Bottom of the lowest band, from local energies, in a base-centred orthorhombic lattice with space group Ama2

A particle in the infinite continuum has H = −∇² + V, where

V = −0.6 C₁ + 0.6 C₂ + 0.3 C₃
C₁ = cos y cos z
C₂ = cos y sin z
C₃ = sin x sin y cos z

The coordinates are the phases bᵢ·r of the conventional cell's reciprocal basis, so ∇² = ∂x² + 1.5∂y² + 0.5∂z², with energies in units of ħ²b₁²/2m. Reciprocal vectors G = (h, j, l) have integer entries with j + l even, and |G|² = h² + 1.5j² + 0.5l². Bound the least energy E₀, which is measured from V's mean.

Bounds are rounded outwards (lower ones down, upper ones up). Percentages come from the printed numbers.

Term by term V ≥ −(0.6×1 + 0.6×1 + 0.3×1) = −1.5, and subdividing the cell proves V ≥ v = −0.877. To improve on E₀ ≥ −0.877, write H = (∇ + ∇S)†·(∇ + ∇S) + ε, with S real and periodic. Here ε = V + ∇²S − |∇S|² is the local energy of exp(−S). The first term is nonnegative and annihilates exp(−S), so min ε ≤ E₀ ≤ max ε (Barta).

Build S from C₁, C₂ and C₃. Each symmetrized wave C below has −∇²C = tC, so its coefficient in ∇Cᵢ·∇Cⱼ is that in CᵢCⱼ times (tᵢ + tⱼ − t)/2.

wave | t | size at most
C₁ | 2 | 1
C₂ | 2 | 1
C₃ | 3 | 1
C₄ = cos 2z | 2 | 1
C₅ = sin 2z | 2 | 1
C₆ = cos 2x | 4 | 1
C₇ = cos 2x cos 2z | 6 | 1
C₈ = cos 2y | 6 | 1
C₉ = sin x sin 2y | 7 | 1
C₁₀ = cos 2y cos 2z | 8 | 1
C₁₁ = cos 2y sin 2z | 8 | 1
C₁₂ = sin x sin 2y cos 2z | 9 | 1
C₁₃ = sin x sin 2y sin 2z | 9 | 1
C₁₄ = cos 2x cos 2y | 10 | 1
C₁₅ = cos 2x cos 2y cos 2z | 12 | 1

C₁² = 1/4 + (1/4) C₄ + (1/4) C₈ + (1/4) C₁₀, so |∇C₁|² = 1/2 + (1/4) C₄ − (1/4) C₈ − (1/2) C₁₀
C₁C₂ = (1/4) C₅ + (1/4) C₁₁, so ∇C₁·∇C₂ = (1/4) C₅ − (1/2) C₁₁
C₁C₃ = (1/4) C₉ + (1/4) C₁₂, so ∇C₁·∇C₃ = −(1/4) C₉ − (1/2) C₁₂
C₂² = 1/4 − (1/4) C₄ + (1/4) C₈ − (1/4) C₁₀, so |∇C₂|² = 1/2 − (1/4) C₄ − (1/4) C₈ + (1/2) C₁₀
C₂C₃ = (1/4) C₁₃, so ∇C₂·∇C₃ = −(1/2) C₁₃
C₃² = 1/8 + (1/8) C₄ − (1/8) C₆ − (1/8) C₇ − (1/8) C₈ − (1/8) C₁₀ + (1/8) C₁₄ + (1/8) C₁₅, so |∇C₃|² = 3/8 + (1/4) C₄ − (1/8) C₆ + (1/8) C₁₀ − (1/4) C₁₄ − (3/8) C₁₅

For S = s₁C₁ + s₂C₂ + s₃C₃, ε has mean −0.5 s₁² − 0.5 s₂² − 0.375 s₃², and its terms include C₁ times −0.6 − 2 s₁, C₂ times 0.6 − 2 s₂ and C₃ times 0.3 − 3 s₃.

The coefficients −0.3, 0.3 and 0.1 would make ∇²S cancel V. Taking just that, S = −0.3 C₁ + 0.3 C₂ + 0.1 C₃ gives
ε = −0.09375 − 0.0025 C₄ + 0.045 C₅ + 0.00125 C₆ + 0.045 C₈ − 0.015 C₉ − 0.00125 C₁₀ − 0.09 C₁₁ − 0.03 C₁₂ + 0.03 C₁₃ + 0.0025 C₁₄ + 0.00375 C₁₅.
The waves add up to at most 0.26625 in size, so E₀ ≥ −0.3600.

Tuned for the true minimum, S = −0.25 C₁ + 0.24 C₂ + 0.087 C₃ gives
ε = −0.062888375 − 0.1 C₁ + 0.12 C₂ + 0.039 C₃ − 0.00311725 C₄ + 0.03 C₅ + 0.000946125 C₆ + 0.030025 C₈ − 0.010875 C₉ + 0.001503875 C₁₀ − 0.06 C₁₁ − 0.02175 C₁₂ + 0.02088 C₁₃ + 0.00189225 C₁₄ + 0.002838375 C₁₅.
Subdivision proves −0.2213 ≤ ε ≤ 0.158 everywhere.

Since min ε is concave in S, it can be maximized numerically, and then proved by subdivision. The listed waves join S in order of their terms' sizes in the last ε above. The shortfall is measured from the upper end of −0.09241 ≤ E₀ ≤ −0.09240, which Ritz's method and a Schur complement give in 593 fully symmetric functions (the ground state is positive, so it has that symmetry).

waves in S | rounded coefficients of C₁, C₂, C₃ | E₀ ≥ | relative shortfall | time
C₁, C₂ and C₃ | −0.26, 0.23, 0.087 | −0.2212 | 139% | 68 ms
+ C₈, C₁₁ | −0.28, 0.27, 0.092 | −0.1771 | 92% | 0.1 s
+ C₅, C₁₂, C₁₃ | −0.28, 0.28, 0.094 | −0.1199 | 30% | 0.1 s
+ C₄, C₆, C₇, C₉, C₁₀, C₁₄, C₁₅ | −0.29, 0.29, 0.097 | −0.1089 | 18% | 0.99 s
+ 15 more from the previous row's ε | −0.30, 0.30, 0.098 | −0.0953 | 3.1% | 0.7 s

Second-order perturbation theory gives −0.6²×(1/4)/2 − 0.6²×(1/4)/2 − 0.3²×(1/8)/3 ≈ −0.09375, which is provably too low, by about 1.5% of |E₀|.

Scale V by λ, and compare the first row's bound and relative shortfall with those of the Schur complement on the 7 functions of least t, which lowers λV among the rest to a floor proved afresh for each λ. Barta's bounds use the unrounded coefficients.

λ | E₀ at most | floor of λV | rounded coefficients in S | Barta | Schur
0.25 | −0.00585413 | −0.22 | −0.074, 0.073, 0.025 | −0.01712 (192%) | −0.00585427 (0.0024%)
1 | −0.09240 | −0.877 | −0.26, 0.23, 0.087 | −0.2212 (139%) | −0.09255 (0.16%)
4 | −1.225 | −3.51 | −0.64, 0.58, 0.25 | −1.80 (47%) | −1.304 (6.4%)
16 | −8.96 | −14.1 | −1.4, 1.3, 0.60 | −10.13 (13%) | −12.26 (37%)

Barta's bound is the higher only at λ = 16.